Bi¹¹⁺ with a weaker or stronger exclusion principle

The bismuth ion Bi¹¹⁺ has 72 electrons and a fixed nucleus, with H = Σᵢ(−½∇ᵢ² − 83/rᵢ) + W (continuum, nonrelativistic, atomic units), where W sums 1/rᵢⱼ over 2556 pairs. Suppose that the electrons were fermions with g spin states: g = 2 is the real case, and g = 72 has the same lowest energy as bosons. Bound the lowest energy E(g) for g = 1, 2, 3, 4, 12 and 72.

Bounds on energies and on their ratios are rounded outwards (lower ones down, upper ones up). Gaps and percentages come from the printed numbers.

Without W, shell n holds gn² particles at −3444.5/n²:

g | shell populations | Σ 1/(2n²) | E(g) ≥
1 | 1, 4, 9, 16, 25, 17 | 197/72 | −18850
2 | 2, 8, 18, 32, 12 | 106/25 | −29210
3 | 3, 12, 27, 30 | 87/16 | −37459
4 | 4, 16, 36, 16 | 13/2 | −44779
12 | 12, 48, 12 | 38/3 | −87261
72 | 72 | 36 | −248004

Smearing the 72 electrons to Gaussians of width s lowers their repulsion, and their difference from a screening charge (charges q shaped like exp(−r²/a²)) has a positive Coulomb energy. Dropping that square gives Onsager's inequality W ≥ Σᵢu(rᵢ) − D, with u(r) = maxₛ[Σq erf(r/√(a² + s²))/r − 1/(√(2π)s)] and D = ΣΣqq′/√(π(a² + a′²)). That leaves independent electrons, whose lowest levels we add up. This holds for every g, with g(2l + 1) places in each level of −½∇² − 83/r + u.

For g = 1, (q, a) = (3.2, 0.038), (12.5, 0.13), (28.9, 0.39), (26.9, 0.98) gives D ≤ 4641.57 and, per electron, the lower bounds 1s −3165.12, 2s −620.80, 2p³ −612.17, 3s −191.15, 3p³ −185.93, 3d⁵ −175.62, 4s −66.51, 4p³ −63.57, 4d⁵ −57.82, 4f⁷ −49.58, 5s −24.15, 5p³ −22.58, 5d⁵ −19.55, 5f⁷ −15.25, 5g⁹ −9.91, 6s −9.77, 6p³ −9.03, 6d⁵ −7.65, 6f⁷ −5.81, 7s −5.01, so E(1) ≥ −8649.22 − 4641.57 ≥ −13291. Hartree–Fock for 1s 2s 2p³ 3s 3p³ 3d⁵ 4s 4p³ 4d⁵ 4f⁷ 5s 5p³ 5d⁵ 5f⁷ 5g⁹ 6s 6p³ 6d⁵ 6f⁷ 7s gives E(1) ≤ −13127.

For g = 2, (q, a) = (3.6, 0.025), (14.3, 0.091), (32.1, 0.28), (21.7, 0.68) gives D ≤ 7395.07 (the unrounded sum of self-energies near 207, 896, 1468, 276 and cross terms near 616, 464, 130, 1759, 510, 1069) and, per electron, the lower bounds 1s² −3011.88, 2s² −519.72, 2p⁶ −502.65, 3s² −132.06, 3p⁶ −123.56, 3d¹⁰ −107.27, 4s² −36.28, 4p⁶ −32.44, 4d¹⁰ −25.22, 4f¹⁴ −15.34, 5s² −12.19, 5p⁶ −10.75, 5d⁴ −8.24, so E(2) ≥ −13013.28 − 7395.07 ≥ −20409. Hartree–Fock for [Xe] 4f¹⁴ 5d⁴ gives E(2) ≤ −20060.

For g = 3, (q, a) = (2.4, 0.016), (9.5, 0.051), (26.8, 0.15), (32.5, 0.46) gives D ≤ 9426.88 and, per electron, the lower bounds 1s³ −2896.20, 2s³ −454.36, 2p⁹ −430.17, 3s³ −102.45, 3p⁹ −91.97, 3d¹⁵ −72.28, 4s³ −26.50, 4p⁹ −22.62, 4d¹⁵ −15.79, 5s³ −9.83, so E(3) ≥ −16691.91 − 9426.88 ≥ −26119. Hartree–Fock for 1s³ 2s³ 2p⁹ 3s³ 3p⁹ 3d¹⁵ 4s³ 4p⁹ 4d¹⁵ 5s³ gives E(3) ≤ −25615.

For g = 4, (q, a) = (3.2, 0.015), (12, 0.052), (34.1, 0.16), (22.6, 0.47) gives D ≤ 11593.51 and, per electron, the lower bounds 1s⁴ −2795.04, 2s⁴ −398.92, 2p¹² −369.33, 3s⁴ −77.41, 3p¹² −65.85, 3d²⁰ −44.37, 4s⁴ −19.51, 4p¹² −16.00, so E(4) ≥ −19465.08 − 11593.51 ≥ −31059. Hartree–Fock for 1s⁴ 2s⁴ 2p¹² 3s⁴ 3p¹² 3d²⁰ 4s⁴ 4p¹² gives E(4) ≤ −30401.

For g = 12, (q, a) = (4.8, 0.01), (8, 0.024), (41.3, 0.077), (17.5, 0.26) gives D ≤ 24436.92 and, per electron, the lower bounds 1s¹² −2254.71, 2s¹² −183.31, 2p³⁶ −128.74, 3s¹² −28.94, so E(12) ≥ −34238.16 − 24436.92 ≥ −58676. Hartree–Fock for 1s¹² 2s¹² 2p³⁶ 3s¹² gives E(12) ≤ −57050.

For g = 72, (q, a) = (2.5, 0.0057), (18.3, 0.012), (35.8, 0.023), (15.3, 0.044) gives D ≤ 92916.22 (the unrounded sum of self-energies near 437, 11133, 22230, 2122 and cross terms near 3886, 4262, 973, 28496, 6927, 12449) and, per electron, the lower bounds 1s⁷² −683.65, so E(72) ≥ −49222.80 − 92916.22 ≥ −142140. Hartree–Fock for 1s⁷² gives E(72) ≤ −135821. By hand, 72 copies of exp(−ζr) with ζ = 83 − 5 × 71/16 = 60.8125 give −72ζ²/2 ≤ −133133.

Each gap, split by evaluating the steps in the determinant, against its exchange and self-interaction energy X (uncertified):

g | gap | gap/upper bound's size | smearing loss | dropped square | the rest | X | gap/X
1 | 164 | 1.2% | 60 | 102 | 2 | 285 | 0.58
2 | 349 | 1.7% | 151 | 195 | 3 | 360 | 0.97
3 | 504 | 2.0% | 224 | 276 | 4 | 409 | 1.2
4 | 658 | 2.2% | 293 | 358 | 7 | 455 | 1.4
12 | 1626 | 2.9% | 689 | 923 | 14 | 669 | 2.4
72 | 6319 | 4.7% | 2422 | 3844 | 53 | 1286 | 4.9

Thomas–Fermi theory would make E proportional to g^(2/3), which ratios of the bounds can test.

g | (g/2)^(2/3) | E(g)/E(2), certified | that scaling is
1 | 0.630 | 0.643 to 0.663 | too small
3 | 1.310 | 1.255 to 1.303 | too large
4 | 1.587 | 1.489 to 1.549 | too large
12 | 3.302 | 2.795 to 2.926 | too large
72 | 10.903 | 6.654 to 7.086 | too large

So the exclusion principle costs Bi¹¹⁺ between 115412 and 122080 hartree.